Is the CCSD density matrix that of any state? Alane (AlH₃) with Al–H at 2.3 Å, (6e, 7o)

The model geometry is planar D3h, with these bond lengths in Å: each Al–H 1.59. From there Al–H1, Al–H2 and Al–H3 are set to 2.3 Å, the pieces moving rigidly. H is the Coulomb Hamiltonian of 6 electrons in the 7 natural orbitals of a ¹A₁ CASSCF/cc-pVDZ solution, with 5 inner orbitals (3 a₁, 1 b₁, 1 b₂) kept full. This finite model is defined by its integrals in double precision, and its lower bounds say nothing about the continuum.

Orbitals (C2v labels; main atomic weights):
1 (a₁): σ(Al–H); Al 3s 68%, H 1s 32%
2 (a₁): σ(Al–H1); H1 1s 43%, Al 3p 34%
3 (b₂): σ(Al–H2, Al–H3); H2/H3 1s 65%, Al 3p 34%
4 (a₁): σ*(Al–H); H 1s 68%, Al 3s 32%
5 (a₁): σ*(Al–H1); Al 3p 60%, H1 1s 23%
6 (b₂): σ*(Al–H2, Al–H3); Al 3p 60%, H2/H3 1s 35%
7 (b₁): Al 3pπ

The determinant Φ with occupations |2220000⟩ lies at −243.4368 hartree. E is H's lowest singlet eigenvalue, in millihartree (mEh) from there, and −E will be called the correlation energy. Which positivity conditions do the CCSD moments break, and does that take the CCSD energy below E?

Energy bounds are rounded outwards (lower ones down, upper ones up), and the Hartree–Fock, MP2, CCSD and CCSD(T) energies towards E. The bounds' gaps, and the percentages that follow, come from the printed numbers.

⟨H⟩ is linear in the one- and two-electron density matrices (the moments), so its minimum under conditions that every state obeys is a lower bound, here certified in interval arithmetic. The minimizing moments are called the optimum. With annihilators a, occupations n = a†a and their total N, ⟨B†B⟩ ≥ 0 for any linear combination B of monomials aa (D), a†a† (Q) or a†a (G). For aaa (T1) or a†aa (T2), the three-electron terms cancel in ⟨B†B + BB†⟩ ≥ 0. The moments are spin-invariant, and obey the sum rules ⟨X(N − 6)⟩ = ⟨XS_z⟩ = 0 for X = 1 or a†a.

Full CI (152 ¹A₁ functions) gives a state Ψ with the leading weights |2220000⟩ 0.829, |2022000⟩ 0.031, |2202000⟩ 0.031, |2111010⟩ 0.019, |1121100⟩ 0.016, |1211010⟩ 0.016. Ψ proves E ≤ −102.148 and is numerically exact, so a lower bound's gap to that is its own slack. MP2, CCSD (iterated from the CISD amplitudes) and CCSD(T) are floating-point values for the same H, on the restricted Hartree–Fock solution that Φ relaxes to. Its HOMO–LUMO gap is 0.40 hartree. In mEh from Φ, it lies at −1.347, MP2 at −54.960, CCSD at −99.356 and CCSD(T) at −101.034.

The CCSD moments are symmetrized matrix elements between its left (Λ) and right states. They obey the sum rules and give its energy, but since the two states differ, squares need not be positive. Like the optima, they are uncertified. In this selection, n with no arrow counts both spins, and S is an orbital's spin.
rounded mean of | Ψ | CCSD | DQG+T1+T2 | DQG
n₁ | 1.934 | 1.937 | 1.933 | 1.920
n₂, n₃ | 1.854 | 1.866 | 1.853 | 1.838
n₄ | 0.211 | 0.195 | 0.213 | 0.227
n₅, n₆ | 0.066 | 0.063 | 0.067 | 0.072
n₇ | 0.014 | 0.009 | 0.015 | 0.032
a†₄↑a†₄↓a₂↓a₂↑ | −0.165 | −0.160 | −0.166 | −0.188
a†₅↑a†₅↓a₂↓a₂↑ | −0.076 | −0.075 | −0.077 | −0.085
a†₇↑a†₇↓a₁↓a₁↑ | −0.074 | −0.065 | −0.075 | −0.115
S₄·S₅ | −0.026 | −0.026 | −0.026 | −0.028
S₂·S₃ | −0.017 | −0.016 | −0.017 | −0.022

An eigenvalue is the least value of a condition's mean square over B with coefficients of norm 1. For the CCSD moments:
condition | eigenvalue | its operator B
D | −0.00060 | 0.70 a₅↓a₅↑ + 0.70 a₆↓a₆↑ − 0.12 a₄↓a₄↑ + …
Q | −0.00018 | 0.69 a†₁↑a†₃↓ − 0.69 a†₁↓a†₃↑ + 0.15 a†₂↑a†₃↓ − 0.15 a†₂↓a†₃↑ + …
G | −0.00043 | 0.49 a†₁↑a₆↑ + 0.49 a†₁↓a₆↓ − 0.36 a†₂↑a₆↑ − 0.36 a†₂↓a₆↓ − 0.36 a†₃↑a₅↑ + …
T1 | −0.00021 | 0.98 a₇↑a₁↓a₁↑ + 0.10 a₇↑a₂↓a₂↑ + 0.10 a₇↑a₃↓a₃↑ + …
T2 | −0.0017 | 0.42 n₅↓a₄↑ + 0.42 n₆↓a₄↑ + 0.37 n₄↓a₄↑ + 0.25 n₅↑a₄↑ + 0.25 n₆↑a₄↑ + …

CCSD violates D, for example on orbitals 2 [σ(Al–H1)], 3 [σ(Al–H2, Al–H3)], 5 [σ*(Al–H1)] and 6 [σ*(Al–H2, Al–H3)]. Take B₁ = a₃↑a₂↑ and B₂ = a₆↑a₅↑.
rounded mean of | Ψ | CCSD
B₁†B₁ = n₂↑n₃↑ | 0.857904 | 0.866172
B₂†B₂ = n₅↑n₆↑ | 0.001125 | 0.000076
B₁†B₂ = a†₂↑a†₃↑a₆↑a₅↑ | −0.007694 | −0.008457
In the last column the cross term's size exceeds the Cauchy–Schwarz limit √(0.866172×0.000076) = 0.008114. For B = B₁ + 88B₂, ⟨B†B⟩ = 0.866172 + 7744×0.000076 − 176×0.008457 = −0.033716, against 8.215760 in Ψ.

CCSD violates Q, for example on orbitals 1 [σ(Al–H)], 2 [σ(Al–H1)], 4 [σ*(Al–H)] and 5 [σ*(Al–H1)]. Take B₁ = a†₄↑a†₅↑ and B₂ = a†₁↑a†₂↑.
rounded mean of | Ψ | CCSD
B₁†B₁ = (1−n₄↑)(1−n₅↑) = 1 − n₄↑ − n₅↑ + n₄↑n₅↑ | 0.864496 | 0.871246
B₂†B₂ = (1−n₁↑)(1−n₂↑) = 1 − n₁↑ − n₂↑ + n₁↑n₂↑ | 0.002658 | 0.000516
B₁†B₂ = a₅↑a₄↑a†₁↑a†₂↑ = a†₁↑a†₂↑a₅↑a₄↑ | −0.021850 | −0.021352
In the last column the cross term's size exceeds the Cauchy–Schwarz limit √(0.871246×0.000516) = 0.021203. For B = B₁ + 39B₂, ⟨B†B⟩ = 0.871246 + 1521×0.000516 − 78×0.021352 = −0.009374, against 3.203014 in Ψ.

CCSD violates G, for example on orbitals 1 [σ(Al–H)], 2 [σ(Al–H1)], 4 [σ*(Al–H)] and 5 [σ*(Al–H1)]. Take B₁ = a†₅↑a₁↓, B₂ = a†₂↑a₄↓ and B₃ = a†₁↑a₅↓.
rounded mean of | Ψ | CCSD
B₁†B₁ = n₁↓(1−n₅↑) = n₁↓ − n₁↓n₅↑ | 0.943545 | 0.946200
B₂†B₂ = (1−n₂↑)n₄↓ = n₄↓ − n₂↑n₄↓ | 0.050422 | 0.044519
B₃†B₃ = (1−n₁↑)n₅↓ = n₅↓ − n₁↑n₅↓ | 0.009882 | 0.009151
B₁†B₂ = a†₁↓a₅↑a†₂↑a₄↓ = −a†₁↓a†₂↑a₅↑a₄↓ | 0.070313 | 0.070077
B₁†B₃ = a†₁↓a₅↑a†₁↑a₅↓ = −a†₁↑a†₁↓a₅↓a₅↑ | 0.044247 | 0.046018
B₂†B₃ = a†₄↓a₂↑a†₁↑a₅↓ = −a†₁↑a†₄↓a₅↓a₂↑ | 0.019582 | 0.019969
For B = B₁ + 19B₂ − 45B₃, the last column gives ⟨B†B⟩ = 0.946200 + 361×0.044519 + 2025×0.009151 + 38×0.070077 − 90×0.046018 − 1710×0.019969 = −0.077350, against 4.361381 in Ψ.

CCSD violates T1, for example on orbitals 1 [σ(Al–H)], 4 [σ*(Al–H)], 5 [σ*(Al–H1)], 6 [σ*(Al–H2, Al–H3)] and 7 [Al 3pπ]. Take B₁ = a₇↑a₅↓a₅↑, B₂ = a₇↑a₆↓a₆↑, B₃ = a₇↑a₄↓a₄↑ and B₄ = a₇↑a₁↓a₁↑ (braces are anticommutators).
rounded mean of | Ψ | CCSD
{B₁†, B₁} = n₅↑n₅↓n₇↑ + (1−n₅↑)(1−n₅↓)(1−n₇↑) = 1 − n₅↑ − n₅↓ − n₇↑ + n₅↑n₅↓ + n₅↑n₇↑ + n₅↓n₇↑ | 0.93832 | 0.94270
{B₂†, B₂} = n₆↑n₆↓n₇↑ + (1−n₆↑)(1−n₆↓)(1−n₇↑) | 0.93832 | 0.94270
{B₃†, B₃} = n₄↑n₄↓n₇↑ + (1−n₄↑)(1−n₄↓)(1−n₇↑) | 0.85168 | 0.86138
{B₄†, B₄} = n₁↑n₁↓n₇↑ + (1−n₁↑)(1−n₁↓)(1−n₇↑) | 0.00710 | 0.00680
{B₁†, B₂} = [n₇↑ + (1−n₇↑)]a†₅↑a†₅↓a₆↓a₆↑ = a†₅↑a†₅↓a₆↓a₆↑ | 0.00406 | 0.00438
{B₁†, B₃} = [n₇↑ + (1−n₇↑)]a†₅↑a†₅↓a₄↓a₄↑ = a†₅↑a†₅↓a₄↓a₄↑ | 0.01821 | 0.01983
{B₁†, B₄} = [n₇↑ + (1−n₇↑)]a†₅↑a†₅↓a₁↓a₁↑ = a†₅↑a†₅↓a₁↓a₁↑ | −0.04425 | −0.04602
{B₂†, B₃} = [n₇↑ + (1−n₇↑)]a†₆↑a†₆↓a₄↓a₄↑ = a†₆↑a†₆↓a₄↓a₄↑ | 0.01821 | 0.01983
{B₂†, B₄} = [n₇↑ + (1−n₇↑)]a†₆↑a†₆↓a₁↓a₁↑ = a†₆↑a†₆↓a₁↓a₁↑ | −0.04425 | −0.04602
{B₃†, B₄} = [n₇↑ + (1−n₇↑)]a†₄↑a†₄↓a₁↓a₁↑ = a†₄↑a†₄↓a₁↓a₁↑ | −0.04490 | −0.04767
For B = B₁ + B₂ + B₃ + 20B₄, the last column gives ⟨B†B + BB†⟩ = 0.94270 + 0.94270 + 0.86138 + 400×0.00680 + 2×0.00438 + 2×0.01983 − 40×0.04602 + 2×0.01983 − 40×0.04602 − 40×0.04767 = −0.03354, against 0.31328 in Ψ.

The lower bounds L are:
conditions | L | gap over −E | seconds
DQ | −218.769 | 114% | 0.09
DQG | −112.111 | 9.8% | 0.2
DQG+T1 | −106.052 | 3.8% | 0.3
DQG+T1+T2 | −102.478 | 0.32% | 1.2
Each comes with an identity ⟨H⟩ − L = a sum of squares, which holds for any moments that obey the sum rules. Split by condition, the certificates found give, in mEh:
certificate | moments | D | Q | G | T1 | T2 | rounding | ⟨H⟩ − L
DQ | Ψ | 51.122 | 65.498 | – | – | – | 0.001 | 116.621
DQ | CCSD | 51.966 | 67.447 | – | – | – | 0.000 | 119.413
DQG | Ψ | 2.563 | 1.104 | 6.294 | – | – | 0.002 | 9.963
DQG | CCSD | 3.721 | 1.986 | 7.048 | – | – | 0.000 | 12.755
DQG+T1 | Ψ | 0.448 | 0.083 | 1.141 | 2.231 | – | 0.001 | 3.904
DQG+T1 | CCSD | 1.079 | 0.142 | 2.551 | 2.924 | – | 0.000 | 6.696
DQG+T1+T2 | Ψ | 0.015 | 0.028 | 0.015 | 0.066 | 0.204 | 0.002 | 0.330
DQG+T1+T2 | CCSD | 0.152 | 0.176 | 0.113 | 0.189 | 2.493 | −0.001 | 3.122

CCSD is at least 2.792 mEh above E (about 2.7% of −E), although no state has its moments. CCSD(T) is at least 1.114 mEh above E (about 1.1% of −E). MP2 is at least 47.188 mEh above E (about 46% of −E).